The electric field gradient at Cl4 in trans-1,2-dichloroethylene from energy bounds alone

trans-1,2-Dichloroethylene, C₂H₂Cl₂, has the SMILES Cl/C=C/Cl, whose order numbers its heavy atoms. It is held planar, with these (y, z) in Å and their images under (y, z) → (−y, −z): Cl1 (−0.12, 2.13), C2 (0.43, 0.51), H on C2 (1.50, 0.39). Ĥ is the Coulomb Hamiltonian of 24 electrons (24 more are frozen) in 14 orbitals: 6ag² 6bu² 7ag² 7bu² 8ag² 8bu² 9ag² 2au² 2bg² 9bu² 10ag² 3au² of Hartree–Fock (RHF) in cc-pVDZ, and the lowest 2 of the 6 virtual combinations closest to the STO-3G space. Its rounded integrals define a finite-basis problem, not the continuum one. Energies are in mEh, with totals counted from E(RHF) = −995.879 Eh. The Fock levels are 6ag −1200, 6bu −1149, 7ag −989, 7bu −807 (32% on H), 8ag −660, 8bu −650, 9ag −551, 2au −548, 2bg −497, 9bu −470, 10ag −464, 3au −362, 3bg 239 and 10bu 294. Percentages are uncertified weights of orbitals on atoms (all H together) and, below, of vectors in excitations i → a of the RHF determinant (only the largest are listed).

ψ is the lowest of 857 ¹Ag states (in C₂h), and A is the electric field gradient at Cl4, Σq(3x² − r²)/r⁵ over all other charges q, about that nucleus, averaged over its C₂h images (in a.u.). Operators are projected on these states. Enclose ⟨A⟩ in ψ from the concavity of the lowest energy of Ĥ + λA, using a sharp floor under the second level and these trial states, found anew at each λ in fixed orbitals: Ritz vectors in the Hartree–Fock determinant's Krylov spaces. Bounds are rounded outwards. Widths are taken from the printed bounds; other table entries, intermediate steps and diagnostics use unrounded values.

As exceptions, the worked example's bounds on ⟨A⟩, its δ, each λ* and ratios quoted in the text come from the printed numbers. The Ritz bound U is rounded up, and Temple's L down.

Shell by shell, RHF gives −0.265 (nuclei and frozen electrons) + 2×0.057 (6ag) + 2×0.045 (6bu) + 2×0.023 (7ag) + 2×0.115 (7bu) + 2×0.227 (8ag) + 2×0.693 (8bu) + 2×0.820 (9ag) − 2×1.422 (2au) − 2×2.454 (2bg) + 2×1.264 (9bu) + 2×1.180 (10ag) − 2×1.224 (3au) ≈ −1.62. A's spectrum lies between A₋ = −6.3 and A₊ = 10.8. With ψ as a trial state, the lowest ¹Ag level of Ĥ + λ(A + 1.6) obeys E₀(λ) ≤ E₀(0) + λ(⟨A⟩ + 1.6). So ⟨A⟩ is enclosed by a Ritz bound U ≥ E₀(0) and Temple's L = E − σ²/(β − E) ≤ E₀(±λ), where E and σ are a trial state's mean energy and spread. β is the second level (at λ = 0, 68% 2bg → 3bg) rounded down, and is proved by an untimed Cholesky factorization after lifting the lowest state. λ is in mEh per a.u.

Krylov 4 (4 functions) has U = −41.45. At λ = 20, L = −43.393 − 30.757²/(433 + 43.393) ≈ −45.38, so ⟨A⟩ ≥ −1.6 + (−45.38 + 41.45)/20 ≈ −1.80. At λ = −20, L = −43.299 − 31.380²/(385 + 43.299) ≈ −45.60, so ⟨A⟩ ≤ −1.6 + (−41.45 + 45.60)/20 ≈ −1.39.
λ | E | σ | β | L | ⟨A⟩
−100 | −105.98 | 101 | 102 | −155.45 | ≤ −0.46
−50 | −54.69 | 47.0 | 311 | −60.74 | ≤ −1.21
−20 | −43.30 | 31.4 | 385 | −45.60 | ≤ −1.39
−10 | −41.87 | 29.5 | 409 | −43.80 | ≤ −1.36
−5 | −41.54 | 29.1 | 422 | −43.37 | ≤ −1.21
0 | −41.45 | 29.0 | 433 | −43.23 | –
5 | −41.60 | 29.2 | 436 | −43.40 | ≥ −1.99
10 | −41.98 | 29.6 | 435 | −43.82 | ≥ −1.84
20 | −43.39 | 30.8 | 433 | −45.38 | ≥ −1.80
50 | −52.34 | 34.5 | 424 | −54.84 | ≥ −1.87
100 | −79.89 | 38.0 | 399 | −82.92 | ≥ −2.02

Summed over excited states, the uncertified curvature −E₀″(0) is χ = 2×1.14²/475 (68% 2bg → 3bg) + 2×0.579²/481 (70% 9bu → 10bu) + 2×0.764²/698 (75% 8bu → 10bu) + 2×0.640²/778 (67% 7bu → 10bu) + … ≈ 0.00997. If the uncertainty δ = U − L(0) = 1.78 and χ stayed constant, ±λ would give a width of 2δ/λ + χλ, which is least, 0.38, at λ* = √(3.56/0.00997) ≈ 19. Of the actual 0.41, rounding aside, about 50% comes from curvature, 40% from the errors of L and the rest from the error of U.

For each trial space, trying round λ in a range set by λ*, the excitation gap and A's spread, and with the width in units of 0.0117, the distance from RHF's −1.6173 to the uncertified true −1.6056:
trial | dimension | ms each | δ | λ* | best λ tried | lower | upper | width
RHF | 1 | <0.1 | 110 | 150 | 100, −50 | −3.5 | 1.8 | 450
Krylov 2 | 2 | 2 | 23 | 68 | ±50 | −2.4 | −0.5 | 160
Krylov 4 | 4 | 3 | 1.8 | 19 | ±20 | −1.80 | −1.39 | 35
Krylov 6 | 6 | 5 | 0.082 | 4.1 | ±5 | −1.647 | −1.562 | 7.3
Krylov 8 | 8 | 7 | 0.0045 | 0.95 | ±1 | −1.616 | −1.595 | 1.8

From Krylov 4 to Krylov 8, δ shrinks 400-fold and the width 20-fold. The RHF value, −1.6173, is first excluded by Krylov 8, and that proves that correlation in this space raises ⟨A⟩ by 0.001 to 0.023 a.u. ⟨A⟩ is negative, as Krylov 2 is the first to prove. Of the uncertified shift, 0.0117, changes of occupation (chiefly 8bu −0.005, 2au −0.021, 3au −0.053, 3bg +0.076 and 10bu +0.014) supply 0.0890. The other −0.0773 is off-diagonal, A_pq times the density matrix, with its largest term from 2au–3au (2×1.33×(−0.0319) ≈ −0.085).

Varying C2–C3 (moving its two sides rigidly), with new orbitals but λ kept near its best value above, Krylov 8 gives:
C2–C3 | RHF value | β − U | δ | λ | lower | upper
1.20 Å | −1.632 | 462 | 0.0019 | ±0.5 | −1.626 | −1.613
1.33 Å | −1.617 | 475 | 0.0045 | ±1 | −1.616 | −1.595
1.60 Å | −1.577 | 420 | 0.036 | ±2 | −1.611 | −1.550
1.80 Å | −1.547 | 367 | 0.19 | ±5 | −1.65 | −1.51
2.10 Å | −1.511 | 238 | 1.1 | ±5 | −1.86 | −1.33